Making a bootstrap see the offset charge of three capacitively coupled Josephson junctions

Superconducting islands 1, 2 and 3 and the ground, 0, are joined by the junctions 1–3, 2–0 and 3–0. A junction of the default area, 1, has capacitance C and Josephson energy 0.5, in units of e²/2C. A further capacitance 2C joins each of 1–2 and 2–3. H = 4(n − g)ᵀc⁻¹(n − g) + V, where c is the capacitance matrix in units of C, nⱼ = −i ∂/∂φⱼ counts Cooper pairs, with no cut-off, the offset charges are g = (0.3, 0, 0), and
  V = −0.5 cos φ₂ − 0.5 cos φ₃ − 0.5 cos(φ₁ − φ₃).
Bound the ground energy E₀.

Bounds, including those on the charging energy, ε and the shift, are rounded outwards (lower ones down, upper ones up). Gaps and percentages come from the printed numbers.

Here c = [3, −2, −1; −2, 5, −2; −1, −2, 4], so the charging energy at g = 0 is (64n₁² + 80n₁n₂ + 72n₁n₃ + 44n₂² + 64n₂n₃ + 44n₃²)/19. With the offsets it is (1600n₁² + 2000n₁n₂ + 1800n₁n₃ + 1100n₂² + 1600n₂n₃ + 1100n₃² − 960n₁ − 600n₂ − 540n₃ + 144)/475. With uⱼ = exp(iφⱼ), n − g has the same commutators as n, so squares alone can't prove more than the ground energy at g = 0. But charges are integers, which makes each of these products P nonnegative:
  n₁(n₁ − 1), n₂(n₂ − 1), n₃(n₃ − 1), (n₁ + n₂)(n₁ + n₂ − 1), (n₁ + n₃)(n₁ + n₃ − 1), (n₂ + n₃)(n₂ + n₃ − 1), (n₁ − n₃)(n₁ − n₃ − 1), (n₁ − n₂)(n₁ − n₂ − 1), (n₂ − n₃)(n₂ − n₃ − 1), (n₁ + n₂ + n₃)(n₁ + n₂ + n₃ − 1)

Subtracting
  0.6n₁(n₁ − 1) + 0.9(n₁ + n₂ + n₃)(n₁ + n₂ + n₃ − 1)
leaves the charging energy (1775n₁² + 2290n₁n₂ + 1890n₁n₃ + 1345n₂² + 1490n₂n₃ + 1345n₃² − 495n₁ − 345n₂ − 225n₃ + 288)/950, which is at least 0.2659 for all real n. Its offset can only raise the energy, so E₀ ≥ 0.2659 + min ε, where ε is the local energy of any exp F under (355n₁² + 458n₁n₂ + 378n₁n₃ + 269n₂² + 298n₂n₃ + 269n₃²)/190 + V. Take
  F = 0.25 cos φ₂ + 0.25 cos φ₃ + 0.3 cos(φ₁ − φ₃)
  ∂₁F = −0.3 sin(φ₁ − φ₃)
  ∂₂F = −0.25 sin φ₂
  ∂₃F = −0.25 sin φ₃ + 0.3 sin(φ₁ − φ₃)
  ε = (−22306 − 4800 cos φ₁ − 22200 cos φ₂ − 22200 cos φ₃ − 16960 cos(φ₁ − φ₃) + 6725 cos 2φ₂ + 7450 cos(φ₂ + φ₃) − 7450 cos(φ₂ − φ₃) + 6725 cos 2φ₃ + 4800 cos(φ₁ + φ₂ − φ₃) + 4800 cos(φ₁ − 2φ₃) − 4800 cos(φ₁ − φ₂ − φ₃) + 8856 cos(2φ₁ − 2φ₃))/152000
A sum of squares proves ε ≥ −0.5, so E₀ ≥ −0.2341. On the charge states (−1, 0, 1), (0, 0, 0), (0, 0, 1), (0, 1, 0), (1, 0, −1), (1, 0, 0),
  H = [1464/475, −0.25, 0, 0, 0, 0; −0.25, 144/475, −0.25, −0.25, −0.25, 0; 0, −0.25, 704/475, 0, 0, −0.25; 0, −0.25, 0, 644/475, 0, 0; 0, −0.25, 0, 0, 624/475, −0.25; 0, 0, −0.25, 0, −0.25, 784/475],
and the vector (0.08, 1, 0.2, 0.2, 0.23, 0.07) gives E₀ ≤ 0.126.

Level L imposes ⟨O†O⟩ ≥ 0 on products of up to L of V's exponentials, or up to L − 1 and one charge, and ⟨O†PO⟩ ≥ 0 on products of up to L − 1. The duals are checked exactly. The gap is the distance to the best upper bound, relative to the shift E₀(g) − E₀(0) ≈ 0.250.

L | free moments | lower bound without P | with P | gap | seconds
1 | 30 | −0.34 | −0.19 | 1.1 | 0.05
2 | 238 | −0.1766 | 0.0661 | 0.048 | 2

A trial state with all |nⱼ| ≤ 9 gives E₀ ≤ 0.078. At g = 0, the last bound without P and a similar trial state put E₀(0) in [−0.1766, −0.1727], so the shift lies in [0.2388, 0.2546]. At level 2 the heaviest term with P is about 1.0 O†PO, with P = (n₁ + n₂ + n₃)(n₁ + n₂ + n₃ − 1) and O ≈ 1 − 0.1u₃⁻¹ − 0.1u₂⁻¹, rounded to tenths and without any smaller terms.

kept at level 2 (selected cases) | lower bound | part of the full gain
no P | −0.1766 | 0%
only ⟨P⟩ ≥ 0 | −0.0098 | 68.7%
only single islands' P | −0.0372 | 57.4%
only P = n₁(n₁ − 1) | −0.0731 | 42.6%
only P = n₂(n₂ − 1) | −0.1766 | 0%
only P = n₃(n₃ − 1) | −0.1766 | 0%
only P = (n₁ + n₂)(n₁ + n₂ − 1) | −0.1052 | 29.4%
only P = (n₁ + n₃)(n₁ + n₃ − 1) | −0.1110 | 27.0%
only P = (n₂ + n₃)(n₂ + n₃ − 1) | −0.1766 | 0%
only P = (n₁ + n₂ + n₃)(n₁ + n₂ + n₃ − 1) | −0.0372 | 57.4%
everything | 0.0661 | 100%

The last optimum without P has ⟨n⟩ = g, and its least ⟨P⟩ is ⟨(n₁ + n₃)(n₁ + n₃ − 1)⟩ = −0.18, which no integer charge allows.

As the first offset varies:

g₁ | E₀, from level 2 and a trial state
0 | [−0.1766, −0.1727]
0.1 | [−0.1492, −0.1437]
0.2 | [−0.0659, −0.0581]
0.4 | [0.225, 0.245]